A Landau-level droplet of four spin-polarized fermions at L = 13 with Coulomb repulsion: bounds from smaller clusters

Four spin-polarized fermions in the plane are restricted to one Landau level, with orbitals of angular momentum 0, 1, 2, … and total angular momentum L = 13, which leaves 11 states. A pair of relative angular momentum m (odd) has the energy V_m = (2m − 1)!!/(2m)!!, which is 1/r in the lowest level, scaled. Bound the least interaction energy E.

Bounds are rounded outwards (lower ones down, upper ones up), the certificate's constant down, and the first term of each S(x) up. Gaps come from the printed numbers.

The energy is Σ V_m n_m, where n_m ≥ 0 is the mean number of pairs with that m, so conditions on the n_m bound it from below. The m of the 6 pairs sum to 4/2 times the part of L that isn't in the centre of mass, so Σ m n_m ≤ 4·13/2 = 26, a mean m ≤ 13/3. The optimum, on the convex hull of V_m, is n₃ = 2 and n₅ = 4, with V₃ = 5/16 and V₅ = 63/256, so E ≥ 2·(5/16) + 4·(63/256) → 1.60.

The guiding-centre structure factor at wave number √x is a mean square. Averaged over directions, that says S(x) = 2 exp(x/2) + Σ n_m L_m(x) ≥ 0, with Laguerre's L_m. With the first term rounded up, that optimum has S(0.8) ≈ 2.99 + 2·(−0.525) + 4·(−0.571) ≈ −0.3. Imposing it at 19 points up to x = 5 gives 1.64, at n₃ ≈ 3.18, n₅ ≈ 1.65 and n₇ ≈ 1.18 (rounded afterwards). The rounded certificate is V_m ≥ 0.458 − 0.031 m + 0.1 L_m(0.8) for m = 1, 3, …, 13, so E ≥ 6·0.458 − 0.031·26 − 0.1·2.99 ≥ 1.64.

Clusters give another bound. Let e_k(M) be the least energy of k particles with angular momentum M. Any k of the four have the same energy per pair as the whole, and a mean internal M ≤ 13(k − 1)/3, so the lower convex hull of e_k over all M ≤ 13 bounds that energy. Only M near the mean are listed, but the hull also takes in the others, bounded by diagonalization or by the hull for k − 1.
k = 3, mean M ≤ 26/3: for M = 4 to 13, e₃ ≥ 1.3593, 1.1916, 1.0056, 1.0056, 0.9651, 0.8085, 0.8085, 0.7785, 0.6986, 0.6986. The one internal state at M = 6 has (9 V₁ + 30 V₃ + 9 V₅)/16. The hull rests on M = 6 and 9, so E ≥ (6/3)·[(1/9)·1.0056 + (8/9)·0.8085] ≥ 1.66.

From above, the best single configuration, in the orbitals 1, 3, 4, 5, has n₁, n₃, …, n₁₃ ≈ 1.91, 1.14, 1.47, 0.98, 0.49, 0, 0 and, from all its unrounded n_m, E ≤ 1.98. Diagonalization gives 1.46, 1.16, 1.66, 1.36, 0.35, 0.004, 0 and E ≤ 1.86.
bound | largest matrix | E ≥ | gap/1.86 | time
pairs | 1 | 1.60 | 14% | –
pairs and S(x) | 1 | 1.64 | 12% | 2 ms
k = 3 | 14 | 1.66 | 11% | 10 ms

For L = 10 to 15, the best of these methods, rerun at each L, put E in [1.92, 2.02], [1.83, 2.02], [1.74, 1.91], [1.66, 1.86], [1.59, 1.70], [1.54, 1.70].